Proving Temple's hypothesis for ¹Σg⁺, ³Σu⁺ and ¹Σu⁺ in Li₂He₂⁸⁺ (line with spacings R, 3R/2 and R, R = 1 bohr)

Two electrons move in the continuum around fixed nuclei: Li(1), He(1), He(2) and Li(2) lie on a line in that order, with spacings R, 3R/2 and R, where R = 1. In atomic units Ĥ = h₁ + h₂ + 1/r₁₂, with h = −∇²/2 − 3/r_Li(1) − 2/r_He(1) − 2/r_He(2) − 3/r_Li(2). Energies omit the nuclear repulsion, 2·6/1 + 4/1.5 + 2·6/2.5 + 9/3.5 ≈ 22.038. The point group is D∞h, of whose rotations about the z axis only multiples of 45° are used to sort the states. In each of the sectors ¹Σg⁺ (totally symmetric), ³Σu⁺ (transforming like z) and ¹Σu⁺, the levels are E₀ ≤ E₁ ≤ …, with each multiplet counted once. How much repulsion must a bound on E₁ keep for Temple's inequality to bound E₀?

Bounds are rounded outwards (lower ones and ρ down, upper ones up). Gaps and widths come from the printed numbers, and the gaps are rounded up.

For a normalized ψ of K symmetrized correlated Gaussians, λ = ⟨Ĥ⟩ is an upper bound and r = (Ĥ − λ)ψ is the residual. If λ < ρ ≤ E₁, then (Ĥ − E₀)(Ĥ − ρ) ≥ 0, which gives Temple's E₀ ≥ λ − ‖r‖²/(ρ − λ). Even with half its kinetic energy, h is certified to stay above −16.6. So with T the electrons' kinetic energy and any s > 0, Ĥ + c ≥ (T + s)/2 for c = 33.2 + s/2. Dividing the product by Ĥ + c discounts the residual's short wavelengths, and gives the weighted bound E₀ ≥ λ − μ(ρ + c)/(ρ − λ) for a certified μ ≥ 2⟨r|(T + s)⁻¹|r⟩. Both norms are rounded up far enough to cover the rounding of λ.

The states of h below −2.99 are counted by the eigenvalues above 1 of its Birman–Schwinger kernel. Expanding that in 1540 Sturmians, with a bound on the rest, shows that eigenvalue number 17 is at most 0.989, so there are only 16: 5×σg + 3×σu + 2×πu + πg + δg. Gaussian orbitals |i⟩ approximate those, and πu + πg + σg more allow for correlation. Bounds on their residuals prove h ≥ Σ eᵢ|i⟩⟨i| − 2.99(1 − P), where P projects on all 21. These are the main ones used below, with their radius about the centre of charge, their mean inverse distance from each kind of centre (which shows where they sit) and their e:

orbital | √⟨r²⟩ | ⟨1/r_Li(1)⟩ | ⟨1/r_He(1)⟩ | e
1σg | 1.57 | 1.40 | 0.97 | −8.501
1σu | 1.64 | 1.49 | 0.91 | −8.433
2σg | 1.25 | 0.96 | 1.24 | −6.812
2σu | 1.35 | 0.98 | 1.39 | −6.039
3σu | 2.4 | 0.60 | 0.52 | −3.561
4σg | 1.9 | 0.68 | 0.78 | −3.435
5σg | 2.5 | 0.63 | 0.55 | −3.069

Without repulsion a configuration has its bare energy, the sum of its e. A state with an electron outside P is only known to lie above −8.501 − 2.99 = −11.491, a ceiling on every bound from these orbitals. Bazley's projection restores part of the repulsion: by Cauchy–Schwarz, 1/r₁₂ is at least the operator that is (Q r₁₂ Q)⁻¹ on a set Q of configurations and 0 elsewhere, so that replacement lowers every level. A bound is set either by an eigenvalue of the matrix inside Q or by something left outside. Q starts from the lowest two configurations. Each later step adds the lowest one outside if that holds the bound down, and otherwise the one that gains most at that step. The first few give a certificate: with their bare energies D on a diagonal and a rounded matrix M ≥ Q r₁₂ Q, completing squares in D + M⁻¹ − x leaves as many negative ones as there are eigenvalues below x. That is done with the exact M⁻¹ and shown rounded, without terms under 0.0005, and rounding M and x can leave it a little below the table's row for the same configurations. The conclusions use each table's last row, and not these short certificates. Each table also shows how far below λ the two bounds on E₀ fall with that ρ, rounded up.

¹Σg⁺ has 6·7/2 (σg⊗σg) + 3·4/2 (σu⊗σu) + 3·4/2 (πu⊗πu) + 2·3/2 (πg⊗πg) + 1·2/2 (δg⊗δg) = 37 configurations. With K = 256 (40 s), λ = −16.5820730, ‖r‖² = 0.345, s = 5, c = 35.7 and μ = 3.48×10⁻⁶.

added to Q | its bare energy | ρ set by | ρ | ρ − λ | Temple gap | weighted gap
nothing |  | (1σu)² | −16.866 | −0.2839270 | no bound | no bound
(1σg)² | −8.501 − 8.501 = −17.002 | Q's matrix | −16.474 | 0.1080730 | 3.20 | 0.0006191
(1σu)² | −8.433 − 8.433 = −16.866 | Q's matrix | −15.727 | 0.8550730 | 0.404 | 0.0000813
(2σg)² | −6.812 − 6.812 = −13.624 | Q's matrix | −15.706 | 0.8760730 | 0.394 | 0.0000795
(2σu)² | −6.039 − 6.039 = −12.078 | Q's matrix | −15.688 | 0.8940730 | 0.386 | 0.0000779
1σg 2σg | −8.501 − 6.812 = −15.313 | Q's matrix | −15.676 | 0.9060730 | 0.381 | 0.0000770
1σu 3σu | −8.433 − 3.561 = −11.994 | Q's matrix | −15.667 | 0.9150730 | 0.378 | 0.0000762
all 37 |  | Q's matrix | −15.613 | 0.9690730 | 0.357 | 0.0000722

In this order it takes one configuration to lift ρ above λ. For the first three, with x = −15.709:

rows of M | rows of M⁻¹, to four decimals | diagonal of D + M⁻¹ − x
1.893  −1.087  −0.098 | 0.7903  0.4480  0.0918 | −0.5027
−1.087  1.947  −0.145 | 0.4480  0.7712  0.1003 | −0.3858
−0.098  −0.145  1.552 | 0.0918  0.1003  0.6595 | 2.7445

The quadratic form is about 2.744(v₃ + 0.033v₁ + 0.037v₂)² − 0.506(v₁ − 0.879v₂)² + 0.0015v₂². Outside Q nothing is below 1σg 2σg at −15.313, so E₁ ≥ −15.709, against the table's −15.706.

³Σu⁺ has 6·3 (σg⊗σu) + 3·2 (πu⊗πg) = 24 configurations. With K = 256 (38 s), λ = −16.5783309, ‖r‖² = 0.327, s = 10, c = 38.2 and μ = 2.51×10⁻⁶.

added to Q | its bare energy | ρ set by | ρ | ρ − λ | Temple gap | weighted gap
nothing |  | 1σu 2σg | −15.245 | 1.3333309 | 0.246 | 0.0000433
1σg 1σu | −8.501 − 8.433 = −16.934 | 1σu 2σg | −15.245 | 1.3333309 | 0.246 | 0.0000433
1σu 2σg | −8.433 − 6.812 = −15.245 | Q's matrix | −14.713 | 1.8653309 | 0.176 | 0.0000317
2σg 2σu | −6.812 − 6.039 = −12.851 | Q's matrix | −14.688 | 1.8903309 | 0.173 | 0.0000313
1σg 2σu | −8.501 − 6.039 = −14.540 | Q's matrix | −14.680 | 1.8983309 | 0.173 | 0.0000311
2σu 4σg | −6.039 − 3.435 = −9.474 | Q's matrix | −14.677 | 1.9013309 | 0.172 | 0.0000311
1σu 4σg | −8.433 − 3.435 = −11.868 | Q's matrix | −14.674 | 1.9043309 | 0.172 | 0.0000311
all 24 |  | Q's matrix | −14.669 | 1.9093309 | 0.172 | 0.0000310

Dropping the repulsion already gives ρ > λ. For the first three, with x = −14.689:

rows of M | rows of M⁻¹, to four decimals | diagonal of D + M⁻¹ − x
3.008  −0.500  0.001 | 0.3479  0.0929  0.0204 | −1.8971
−0.500  1.975  −0.466 | 0.0929  0.5591  0.1239 | 0.0031
0.001  −0.466  2.102 | 0.0204  0.1239  0.5032 | 2.3412

The quadratic form is about 2.341(v₃ + 0.009v₁ + 0.053v₂)² − 1.897(v₁ − 0.048v₂)² + 0.0010v₂². Outside Q nothing is below 1σg 2σu at −14.540, so E₁ ≥ −14.689, against the table's −14.688.

¹Σu⁺ has 6·3 (σg⊗σu) + 3·2 (πu⊗πg) = 24 configurations. With K = 256 (38 s), λ = −15.467344, ‖r‖² = 0.383, s = 10, c = 38.2 and μ = 8.67×10⁻⁶.

added to Q | its bare energy | ρ set by | ρ | ρ − λ | Temple gap | weighted gap
nothing |  | 1σu 2σg | −15.245 | 0.222344 | 1.73 | 0.000896
1σg 1σu | −8.501 − 8.433 = −16.934 | 1σu 2σg | −15.245 | 0.222344 | 1.73 | 0.000896
1σu 2σg | −8.433 − 6.812 = −15.245 | Q's matrix | −14.606 | 0.861344 | 0.445 | 0.000238
1σg 2σu | −8.501 − 6.039 = −14.540 | Q's matrix | −14.593 | 0.874344 | 0.439 | 0.000235
1σu 5σg | −8.433 − 3.069 = −11.502 | Q's matrix | −14.591 | 0.876344 | 0.438 | 0.000234
1σu 4σg | −8.433 − 3.435 = −11.868 | Q's matrix | −14.589 | 0.878344 | 0.437 | 0.000234
2σg 3σu | −6.812 − 3.561 = −10.373 | Q's matrix | −14.588 | 0.879344 | 0.436 | 0.000233
all 24 |  | Q's matrix | −14.580 | 0.887344 | 0.432 | 0.000231

Dropping the repulsion already gives ρ > λ. For the first three, with x = −14.595:

rows of M | rows of M⁻¹, to four decimals | diagonal of D + M⁻¹ − x
0.834  −0.220  −0.007 | 1.2563  0.2136  0.1040 | −1.0827
−0.220  1.686  −0.805 | 0.2136  0.7978  0.3704 | 0.1478
−0.007  −0.805  1.738 | 0.1040  0.3704  0.7474 | 0.8024

The quadratic form is about −1.083(v₁ − 0.197v₂ − 0.096v₃)² + 0.812(v₃ + 0.481v₂)² + 0.0019v₂². Outside Q nothing is below 2σg 2σu at −12.851, so E₁ ≥ −14.595, against the table's −14.593.

Below, E₀ is enclosed by λ and the smallest gap. Separate Ritz calculations bound E₁ from above. The width of E₀'s enclosure is given relative to the ionization energy (the ion's ground energy, from a separate trial function, less this level's upper bound: −8.497 + 16.582 = 8.085 for ¹Σg⁺, −8.497 + 16.578 = 8.081 for ³Σu⁺, −8.497 + 15.467 = 6.970 for ¹Σu⁺).

sector | leading configurations of E₀ → E₁ (uncertified) | E₀ | width | E₁ | E₁ − E₀
¹Σg⁺ | (1σg)² (56%) → (1σu)² (50%) | [−16.5821452, −16.5820730] | 0.00089% | [−15.613, −15.431] | [0.969, 1.152]
³Σu⁺ | 1σg 1σu (over 99%) → 1σu 2σg (93%) | [−16.5783619, −16.5783309] | 0.00038% | [−14.669, −14.645] | [1.909, 1.934]
¹Σu⁺ | 1σg 1σu (91%) → 1σu 2σg (69%) | [−15.467575, −15.467344] | 0.0033% | [−14.58, −14.516] | [0.887, 0.952]

The lowest triplet is ³Σu⁺, as the same methods give ³Σg⁺ ≥ −14.748, ³Πu ≥ −12.684, ³Πg ≥ −12.630 and at least −11.491 in every other sector.